Testing six moments of two qubits

X, Y, Z are Pauli matrices. Does any state have these means?
  (a) ⟨X₁⟩ = 0.2, ⟨Z₂⟩ = −0.5, ⟨X₁Z₂⟩ = 0.4, ⟨Y₁Y₂⟩ = −0.6, ⟨Z₁X₂⟩ = 0.1, ⟨Z₁Z₂⟩ = 0.5
  (b) ⟨X₁⟩ = 0.6, ⟨Z₂⟩ = −0.6, ⟨X₁Z₂⟩ = −1, ⟨Y₁Y₂⟩ = 0.8, ⟨Z₁X₂⟩ = −0.8, ⟨Z₁Z₂⟩ = 0.2
  (c) ⟨X₁⟩ = −0.8, ⟨Z₂⟩ = −0.6, ⟨X₁Z₂⟩ = 1, ⟨Y₁Y₂⟩ = −0.8, ⟨Z₁X₂⟩ = −0.8, ⟨Z₁Z₂⟩ = −0.1
  (d) ⟨X₁⟩ = 0.8, ⟨Z₂⟩ = 0.1, ⟨X₁Z₂⟩ = 0, ⟨Y₁Y₂⟩ = 0, ⟨Z₁X₂⟩ = 0.6, ⟨Z₁Z₂⟩ = 0.2

(a) For A = x₁·X₁X₂ + x₂·Z₁X₂ + x₃·Z₁Z₂ + x₄·iY₂ + x₅·iX₁Y₂ with real x, every state has ⟨A†A⟩ = xᵀMx ≥ 0. Here Mᵢⱼ is the real part of ⟨Oᵢ†Oⱼ⟩, for the operators O in A:
  M₁₁ = 1; M₁₂ = 0; M₁₃ = −⟨Y₁Y₂⟩; M₁₄ = −⟨X₁Z₂⟩; M₁₅ = −⟨Z₂⟩
  M₂₂ = 1; M₂₃ = 0; M₂₄ = −⟨Z₁Z₂⟩; M₂₅ = 0
  M₃₃ = 1; M₃₄ = ⟨Z₁X₂⟩; M₃₅ = 0
  M₄₄ = 1; M₄₅ = ⟨X₁⟩
  M₅₅ = 1
With the given numbers, M = [[1, 0, 0.6, −0.4, 0.5], [0, 1, 0, −0.5, 0], [0.6, 0, 1, 0.1, 0], [−0.4, −0.5, 0.1, 1, 0.2], [0.5, 0, 0, 0.2, 1]]. No principal 2 × 2 minor is negative. Completing squares,
  10xᵀMx = (5/2)(2x₂ − x₄)² + (1/10)(6x₁ + 10x₃ + x₄)² + (1/10)(5x₁ + 2x₄ + 10x₅)² + (7/25)(−4x₁ + 5x₄)² − (29/50)x₁².

The squared forms are independent, so a negative coefficient makes xᵀMx negative for some x, and no state has these means. For example, A = 3X₁X₂ + Z₁X₂ − 2Z₁Z₂ + 2iY₂ − 2iX₁Y₂ demands 22 + 12⟨Y₁Y₂⟩ − 12⟨X₁Z₂⟩ + 12⟨Z₂⟩ − 4⟨Z₁Z₂⟩ − 8⟨Z₁X₂⟩ − 8⟨X₁⟩ ≥ 0, but 22 + 12·(−0.6) − 12·0.4 + 12·(−0.5) − 4·0.5 − 8·0.1 − 8·0.2 = −0.4.

(b) With the given numbers, M = [[1, 0, −0.8, 1, 0.6], [0, 1, 0, −0.2, 0], [−0.8, 0, 1, −0.8, 0], [1, −0.2, −0.8, 1, 0.6], [0.6, 0, 0, 0.6, 1]]. Completing squares,
  5xᵀMx = (1/5)(5x₂ − x₄)² + (1/5)(−4x₁ + 5x₃ − 4x₄)² + (1/5)(3x₁ + 3x₄ + 5x₅)² − (1/5)x₄².

No state has these means: A = 2X₁X₂ − Z₁X₂ − Z₁Z₂ − 4iY₂ + iX₁Y₂ demands 23 + 4⟨Y₁Y₂⟩ + 16⟨X₁Z₂⟩ − 4⟨Z₂⟩ − 8⟨Z₁Z₂⟩ + 8⟨Z₁X₂⟩ − 8⟨X₁⟩ ≥ 0, but 23 + 4·0.8 + 16·(−1) − 4·(−0.6) − 8·0.2 + 8·(−0.8) − 8·0.6 = −0.2.

(c) With the given numbers, M = [[1, 0, 0.8, −1, 0.6], [0, 1, 0, 0.1, 0], [0.8, 0, 1, −0.8, 0], [−1, 0.1, −0.8, 1, −0.8], [0.6, 0, 0, −0.8, 1]]. Completing squares,
  10xᵀMx = (1/10)(10x₂ + x₄)² + (2/5)(4x₁ + 5x₃ − 4x₄)² + (2/5)(3x₁ − 3x₄ + 5x₅)² − (1/10)(x₄ + 20x₅)² + 40x₅².

No state has these means: A = Z₁Z₂ + iY₂ + iX₁Y₂ demands 3 + 2⟨Z₁X₂⟩ + 2⟨X₁⟩ ≥ 0, but 3 + 2·(−0.8) + 2·(−0.8) = −0.2.

(d) With the given numbers, M = [[1, 0, 0, 0, −0.1], [0, 1, 0, −0.2, 0], [0, 0, 1, 0.6, 0], [0, −0.2, 0.6, 1, 0.8], [−0.1, 0, 0, 0.8, 1]]. Completing squares,
  10xᵀMx = (2/5)(5x₂ − x₄)² + (2/5)(5x₃ + 3x₄)² + (2/3)(3x₄ + 4x₅)² + (1/10)(10x₁ − x₅)² − (23/30)x₅².

No state has these means: A = Z₁X₂ − 2Z₁Z₂ + 4iY₂ − 3iX₁Y₂ demands 30 − 8⟨Z₁Z₂⟩ − 16⟨Z₁X₂⟩ − 24⟨X₁⟩ ≥ 0, but 30 − 8·0.2 − 16·0.6 − 24·0.8 = −0.4.